Testing a local energy checked on a grid for a Coulomb potential with a 1/r⁶ core in four dimensions

A particle in four dimensions has H = −∇² + V with V = 1/(2r⁶) − 8/r (ħ²/2m = 1). E₀ is its lowest energy. The ground state has no node, so work among radial states. Here ∇²ψ = ψ″ + 3ψ′/r, with weight r³. Let C be the least value of Hξ/ξ at r = 1/2, 1 and 2, where ξ > 0 has −ξ′/ξ = 7/4 − 5/(4r²). Prove or refute the claim E₀ ≥ C.

Bounds are rounded outwards (lower ones down, upper ones up). Gaps and percentages come from the rounded numbers as printed.

The local energy is 1/(2r⁶) − 8/r + (21/(4r) − 5/(4r³)) − (49/16 − 35/(8r²) + 25/(16r⁴)) = −49/16 − 11/(4r) + 35/(8r²) − 5/(4r³) − 25/(16r⁴) + 1/(2r⁶), with the values
  r = 1/2: −49/16 − 11/2 + 35/2 − 10 − 25 + 32 = 95/16
  r = 1: −49/16 − 11/4 + 35/8 − 5/4 − 25/16 + 1/2 = −15/4
  r = 2: −49/16 − 11/8 + 35/32 − 5/32 − 25/256 + 1/128 = −919/256
so C = −15/4 = −3.75. But at r = 3/4 it is −49/16 − 11/3 + 70/9 − 80/27 − 400/81 + 2048/729 = −47161/11664, which is lower, so Barta's inequality with ξ does not give C.

For real W(r), integrating ‖ψ′ + Wψ‖² by parts gives H = A†A + U, with A = d/dr + W and U = V + div W − W², where div W = W′ + 3W/r (it is enough to treat ψ that vanish near r = 0). As A†A ≥ 0, E₀ ≥ inf U, and a number lies under U if the difference can be written with no negative term. With W = b + a/r², U = −b² + (3b − 8)/r − 2ab/r² + a/r³ − a²/r⁴ + 1/(2r⁶), and inf U is largest near a = −1.18 and b = 1.79. For W = 9/5 − 29/(25r²),
  div W = 27/(5r) − 29/(25r³) and W² = 81/25 − 522/(125r²) + 841/(625r⁴)
  U = −81/25 − 13/(5r) + 522/(125r²) − 29/(25r³) − 841/(625r⁴) + 1/(2r⁶)
  r⁶(U + 373/100) = 49r⁶/100 − 13r⁵/5 + 522r⁴/125 − 29r³/25 − 841r²/625 + 1/2 = r(r − 4/5)²[(r − 11/5)²(49r/100 + 247/800) + (1/32)(r − 1)² + 31r/5000 + 47/6250] + (1547/3125)(r − 1)² + 694r/78125 + 31/6250 ≥ 0
so E₀ ≥ −373/100 = −3.73. That exceeds C, so the claim is true here.

Upper bound. The mean energy of any trial state is at least E₀. Take ψ = φ = r³ e^(−3r), so that ψ′/φ = 3/r − 3. Averaging over the normalized φ², ⟨rⁿ⁺¹⟩/⟨rⁿ⟩ = (n + 10)/6, so ⟨1/r⁶⟩ = 27/35, ⟨1/r²⟩ = 1/2 and ⟨1/r⟩ = 2/3. Then
  kinetic = ⟨9 − 18/r + 9/r²⟩ = 9 − 12 + 9/2 = 3/2
  potential = ⟨−8/r + 1/(2r⁶)⟩ = −16/3 + 27/70 = −1039/210
and E₀ ≤ 3/2 − 1039/210 = −362/105 < −3.447.

So −3.730 ≤ E₀ ≤ −3.447, a gap of 7.9% of the binding energy. Numerically (uncertified) E₀ ≈ −3.5706. On the same scale the lower bound misses it by 4.5%, and the upper by 3.5%. C = −3.75 lies below the numerical E₀ by 5.0% of that scale.